How strongly can an electron–hole liquid bind?

Electrons of charge −1 and principal masses 1, 1 and 5 neutralize holes of charge 1 and principal masses 50, 50 and 500, in three dimensions, with Coulomb forces, in Hartree units. Both are fermions, whose numbers of flavours (spins and valleys, electrons first) are (1, 8), (8, 1), (8, 2), (8, 4) or (12, 2). We bound e, the least energy per hole over all numbers of particles.

The ratios of lower to upper bounds come from the printed numbers, and are rounded up.

Freeze one species, and let the other, with ν flavours and density ρ, move among them. By the Lieb–Thirring inequality its kinetic energy is at least K∫ρ^(5/3), with K = 0.3(6π²/(1.456ν))^(2/3)/m, where the geometric mean mass m is 1.71 for electrons and 107.8 for holes. Each step is rounded to the safe side.

Baxter's inequality bounds the whole Coulomb energy by −pΣ1/Dᵢ, Dᵢ being a moving particle's distance to the nearest frozen one, and p = 3. Add and subtract μ for each moving particle. Minimizing over ρ, the well (p/r − μ)₊ around each frozen particle costs at most w/√μ, with w = (π²/2)(0.6/K)^(3/2)p³. So e ≥ −μ − w/√μ.

Flavours | (1, 8) | (8, 1) | (8, 2) | (8, 4) | (12, 2)
electrons move: K | 2.074 | 0.5187 | 0.5187 | 0.5187 | 0.3958
w | 20.74 | 165.8 | 165.8 | 165.8 | 248.7
best μ | 4.76 | 19.0 | 19.0 | 19.0 | 24.9
e ≥ | −14.3 | −57.1 | −57.1 | −57.1 | −74.8
holes move: K | 0.008228 | 0.03291 | 0.02073 | 0.01306 | 0.02073
w | 82970 | 10373 | 20748 | 41491 | 20748
best μ | 1200 | 300 | 476 | 755 | 476
e ≥ | −3596 | −899 | −1427 | −2266 | −1427

Thomas–Fermi theory keeps the screening. By Teller's theorem its molecules lie above their separate atoms. For an atom of charge z, any screened potential zχ(br)/r with χ(0) = 1 gives E ≥ −1.6π(0.6/K)^(3/2)z^(5/2)I/√b − z²bJ/2, with I = ∫χ^(5/2)dy/√y and J = ∫χ′²dy. The best b turns that into −cz^(7/3)/K.

χ(y) | I, a Beta function | J | c ≤
(1 − y)⁵, cut at 1 | B(1/2, 27/2) = 0.4869 | 25/9 | 2.298
(1 − y)⁸, cut at 1 | B(1/2, 21) = 0.3891 | 64/15 | 2.283
(1 + y)^(−1/2) | B(1/2, 3/4) = 2.396 | 1/8 | 2.365
(1 + y)^(−3) | B(1/2, 7) = 0.6820 | 9/7 | 2.225

By the Lieb–Oxford inequality, exchange and correlation gain at most 1.64∫ρ^(4/3). A share x of the kinetic energy caps that at 1.64²/(4xK) for each moving particle. So e ≥ −a/(1 − x) − s/x, which at best is −(√a + √s)², with the atoms' a = 2.225/K and s = 0.6724/K. Finally, split H = (T₁ + θV) + (T₂ + (1 − θ)V) to use both kinetic energies. Bounds −A and −B go with the coupling's square, so e ≥ −θ²A − (1 − θ)²B, or −AB/(A + B) at best.

Flavours | (1, 8) | (8, 1) | (8, 2) | (8, 4) | (12, 2)
electrons move: a | 1.073 | 4.290 | 4.290 | 4.290 | 5.622
s | 0.3243 | 1.297 | 1.297 | 1.297 | 1.699
e ≥ | −2.58 | −10.4 | −10.4 | −10.4 | −13.6
holes move: a | 270.5 | 67.61 | 107.4 | 170.4 | 107.4
s | 81.73 | 20.44 | 32.44 | 51.49 | 32.44
e ≥ | −650 | −163 | −258 | −410 | −258
electrons' θ, by Teller | 0.996 | 0.94 | 0.96 | 0.98 | 0.95
e ≥, both, by Baxter | −14.3 | −53.7 | −55.0 | −55.7 | −71.1
e ≥, both, by Teller | −2.57 | −9.78 | −10.00 | −10.2 | −13.0

From above, distant excitons with a spherical 1s orbital and the direction-averaged reduced mass 1500/1121 give e ≤ −0.6690. Fermi seas at hole density n give tn^(2/3) − un^(1/3), or −u²/(4t) at best.

Flavours | (1, 8) | (8, 1) | (8, 2) | (8, 4) | (12, 2)
t, kinetic | 2.676 | 0.7087 | 0.6931 | 0.6832 | 0.5352
u, exchange | 1.298 | 1.275 | 1.102 | 0.9662 | 1.047
e ≤, seas | −0.157 | −0.573 | −0.438 | −0.341 | −0.512
best lower/best upper | 3.85 | 14.7 | 15.0 | 15.3 | 19.5

So the matter is stable, and its binding is known to within a factor that runs from 3.85 to 19.5.